Quantum Max Cut on a tree with 7 vertices

On 7 qubits, hᵢⱼ = (1 − SWAPᵢⱼ)/2 projects on a singlet. Bound the top eigenvalue λ of Σ hᵢⱼ over the 6 edges 1–2, 2–3, 3–4, 3–5, 3–6, 6–7.

Bounds are rounded outwards (lower ones down, upper ones up). Percentages come from the printed bounds, and the share of λ that the matching achieves is rounded down.

Any state's score bounds λ from below. A maximum cut, {1,3,7} | {2,4,5,6}, takes every edge, and scores 6/2 as a product state. Singlets on the matching 1–2, 3–5, 6–7 leave 1/4 on the other edges, and score 3 + 3/4 = 3.75.

From above, a star of d edges has Σh ≤ (d+1)/2, so the positive parts of 2⟨h⟩ − 1 form a fractional matching. Its dual, yᵢ + yⱼ ≥ 1 with y = 1 on {1,3,6} (0 elsewhere), gives λ ≤ (6 + 3)/2 = 4.5.

Squares of Hermitian operators are nonnegative, and expand by h² = h and {hᵢⱼ, hᵢₖ} = (hᵢⱼ + hᵢₖ − hⱼₖ)/2. Images are under the 4 symmetries generated by (1 7)(2 6) and (4 5).
  (8 − 7h₁₂ − 3h₂₃)² = 64 − 52.5h₁₂ − 28.5h₂₃ − 10.5h₁₃, weight 4, 2 images
  (9 − 2(h₂₃ + h₃₆) − 5(h₃₄ + h₃₅))² = 81 − 20(h₂₃ + h₃₆) − 42.5(h₃₄ + h₃₅) − 5(h₂₄ + h₂₅ + h₄₆ + h₅₆) − 2h₂₆ − 12.5h₄₅, weight 5
The weighted sum is ≥ 0, with constant 2×4×64 + 5×81 = 917. Dropping non-edges, each coefficient of −h should reach 214:
  1–2, 6–7: 4×52.5 = 210, short by 4 each
  2–3, 3–6: 4×28.5 + 5×20 = 214
  3–4, 3–5: 5×42.5 = 212.5, short by 1.5 each
Since h ≤ 1, λ ≤ (917 + 11)/214 < 4.3365.

Diagonalization certifies 4.20442 ≤ λ ≤ 4.20443. Measured from the lower end, the stars are 7.0% off and these squares 3.1%. At level k of a hierarchy, a semidefinite program finds the best sum of squares of degree-k polynomials in Paulis or swaps:
  Pauli level 1 (10 moments): λ ≤ 6.0001, 43% off
  swap level 1 (47 moments): λ ≤ 4.2138, 0.22% off
  Pauli level 2 (47 moments): λ ≤ 4.2070, 0.061% off
  swap level 2 (81 moments, 0.4 s): λ ≤ 4.20443, <0.001% off

Uncertified ⟨h⟩ at swap level 1 (in brackets, the top eigenstate), for one edge of each symmetry class: 0.94 (0.94) on 1–2, 0.47 (0.46) on 2–3, 0.69 (0.70) on 3–4.

Total spin 7/2 scores 0. For each lower total spin S, the top eigenvalue, and its bound from swap level 1 with ⟨hS²⟩ = S(S+1)⟨h⟩ imposed:
  S = 5/2, irrep [6,1], dimension 7 − 1 = 6: x/2 ≈ 2.582, where x³ − 8x² + 16x − 7 = 0; bound 2.583
  S = 3/2, irrep [5,2], dimension 21 − 7 = 14: 3.517; bound 3.545
  S = 1/2, irrep [4,3], dimension 35 − 21 = 14: 4.204; bound 4.213
Only S = 1/2 has a bound reaching λ.

By the printed squares alone, the matching achieves 3.75/4.3365 ≥ 86.4% of λ.